Is there a gap in a qubit chain with the moves 0001 ↔ 0100, 0010 ↔ 1000 and 0011 ↔ 0101?

Each site of an infinite chain has the states |0⟩, |1⟩, and H = Σhᵢ, where hᵢ acts on 4 consecutive sites as P₁ + P₂ + P₃ + 2P₄, with orthogonal projectors on
P₁: |0001⟩ − 2|0100⟩
P₂: 3|0010⟩ − 2|1000⟩
P₃: 2|0011⟩ − |0101⟩
P₄: |1110⟩
Bound Δ, the infimum of the positive spectrum over all finite defects and domain walls between zero-energy states.

All bounds are rounded outwards (lower ones down, upper ones up). The percentage width comes from the printed bounds, as does the percentage after “at least”, which is rounded down.

The moves conserve the count N(1). Up to period 3, the repeating patterns on which no term acts are 0, 1 and 011.

Upper bounds. H maps a finite defect in such patterns only to other shapes and positions of it, and any positive level among these is at least Δ (z is the Bloch phase per step, tried at ±1). A search of hundreds of defects for low levels gave these examples:
- …111 00 111… and …111 010 111… form a closed class, which stays in place. On it 5H = [[14,−2], [−2,11]]. Here the lowest level is 2.
- …000 1 000… only hops, in steps of 2. On it 65H = 130 − 56z − 56z⁻¹. At z = 1 this is 18/65.
- …101101 0110 111… and …110110 01110 111… form a closed class, which stays in place. On it 5H = [[1,−2], [−2,14]]. Here the lowest level is (15 − √185)/10 ≤ 0.1399.
- …101101 00 111… reaches more than 1000 shapes. Keeping 3, 10, 40, 200, 1000 of them, always adding the narrowest neighbour (widths up to 3, 4, 6, 8, 10), and minimizing ⟨H²⟩/⟨H⟩, which ignores zero modes, gives Δ ≤ 0.815, 0.0675, 0.06486, 0.06422, 0.064196.

On 5 sites, h₁+h₂ splits the strings on which it acts into connected classes:
00001 00100 10000: [[13,−26,0], [−26,97,−30], [0,−30,20]]/65, characteristic polynomial x(65x² − 130x + 29), eigenvalues 0, (65 − 6√65)/65, (65 + 6√65)/65
00010 01000: [[58,−56], [−56,72]]/65, characteristic polynomial 65x² − 130x + 16, eigenvalues (65 − 7√65)/65, (65 + 7√65)/65
00011 00101 01001 10001 10100: [[65,−26,−26,0,0], [−26,58,0,−30,0], [−26,0,52,0,0], [0,−30,0,33,−26], [0,0,0,−26,52]]/65, characteristic polynomial x(1625x⁴ − 6500x³ + 9165x² − 5330x + 1056), eigenvalues 0, 0.425, 0.827, 1.17, 1.57
00110 01010 (and 3 more with this spectrum): [[4,−2], [−2,1]]/5, eigenvalues 0, 1
01110 (and 3 more with this spectrum): 2

On 7 sites, h₁+h₂+h₃+h₄ has these lowest classes:
0000001 0000100 0010000 1000000: [[13,−26,0,0], [−26,110,−56,0], [0,−56,117,−30], [0,0,−30,20]]/65, characteristic polynomial 4225x⁴ − 16900x³ + 15909x² − 2722x + 64, eigenvalues 0.0279, 0.183, 1.10, 2.69
0000010 0001000 0100000: [[58,−56,0], [−56,130,−56], [0,−56,72]]/65, characteristic polynomial 4225x³ − 16900x² + 14804x − 2080, eigenvalues 0.173, 1.01, 2.82
the 12 strings connected to 0000011: eigenvalues 0.0657, 0.179, 0.365, 0.568, …
the 9 strings connected to 0000110: eigenvalues 0.0820, 0.157, 0.610, 0.727, …
the 20 strings connected to 0000111: eigenvalues 0.0736, 0.121, 0.203, 0.291, …
the 11 strings connected to 0001110: eigenvalues 0.0711, 0.0830, 0.147, 0.469, …
the 15 strings connected to 0001111: eigenvalues 0.0555, 0.0651, 0.217, 0.379, …
0011100 0101100 (and 2 more with this spectrum): [[14,−2], [−2,1]]/5, characteristic polynomial 5x² − 15x + 2, eigenvalues (15 − √185)/10, (15 + √185)/10
0110010 0111000: [[9,−6], [−6,30]]/13, characteristic polynomial 13x² − 39x + 18, eigenvalues (39 − 3√65)/26, (39 + 3√65)/26

Lower bounds. Let εₘ be the least nonzero level of m consecutive terms with open ends. Terms more than 3 apart commute, so their products are ≥ 0, and ‖h‖ ≤ 2. Squaring the block and adding its translates, as Knabe did, then gives Δ ≥ (mεₘ − 3² × 2)/(m − 3), which no length below makes positive. More flexibly, a semidefinite program makes Σᵢⱼhᵢhⱼ/(m − |i − j|) − γΣhᵢ/m + Y⊗1 − 1⊗Y ≥ 0 on the block, where Y acts on the excited states of m − 1 terms, within each class of strings that they connect. Over all translates Y cancels and only distant products are missing, so H² ≥ γH and Δ ≥ γ.
m | largest matrix | εₘ ≥ | in the class of | unknowns in Y | γ | seconds
4 | 20 | 0.0279 | 0000001 | 143 | fails (≈ −0.47) | 0.06
5 | 39 | 0.0478 | 00000001 | 579 | 0.06332 | 0.4
6 | 80 | 0.0429 | 000000001 | 2295 | 0.064114 | 4
7 | 162 | 0.0531 | 0000000001 | – | not run | 0.09
8 | 297 | 0.0505 | 00000000001 | – | not run | 0.2

What mattered at m = 5. Each version of that inequality is limited by a worst block state (uncertified), whose products at distance 0, 1, … add up to about the best γ, in units of its energy. With Y = 0 it has <1, 55, 1, 36, 8% of its energy on successive terms, whereas Y forces equal shares.
version | % of its energy in the leading parts of h | products by distance | γ
Y = 0 | P₁: 51, P₃: 38, P₄: 8, P₂: 3 | 1.083, −0.054, −1.168, −0.590, 0.028 | none
no products beyond distance 3 | P₃: 62, P₄: 27, P₁: 11, the rest: <1 | 1.266, −0.008, −1.464, 0.0003 | none
full | P₃: 48, P₁: 47, P₂: 5, P₄: <1 | 1.0057, −0.2476, −0.7021, 0.0012, 0.0060 | 0.06332

So 0.064114 ≤ Δ ≤ 0.064196, a width of 0.13% of the upper bound. The level ε₈ ≤ 0.0506, with 1, 8, 5, 5, 15, 4, 44, 18% of its energy on successive terms, lies at least 21% below Δ: the ends put it inside the bulk gap.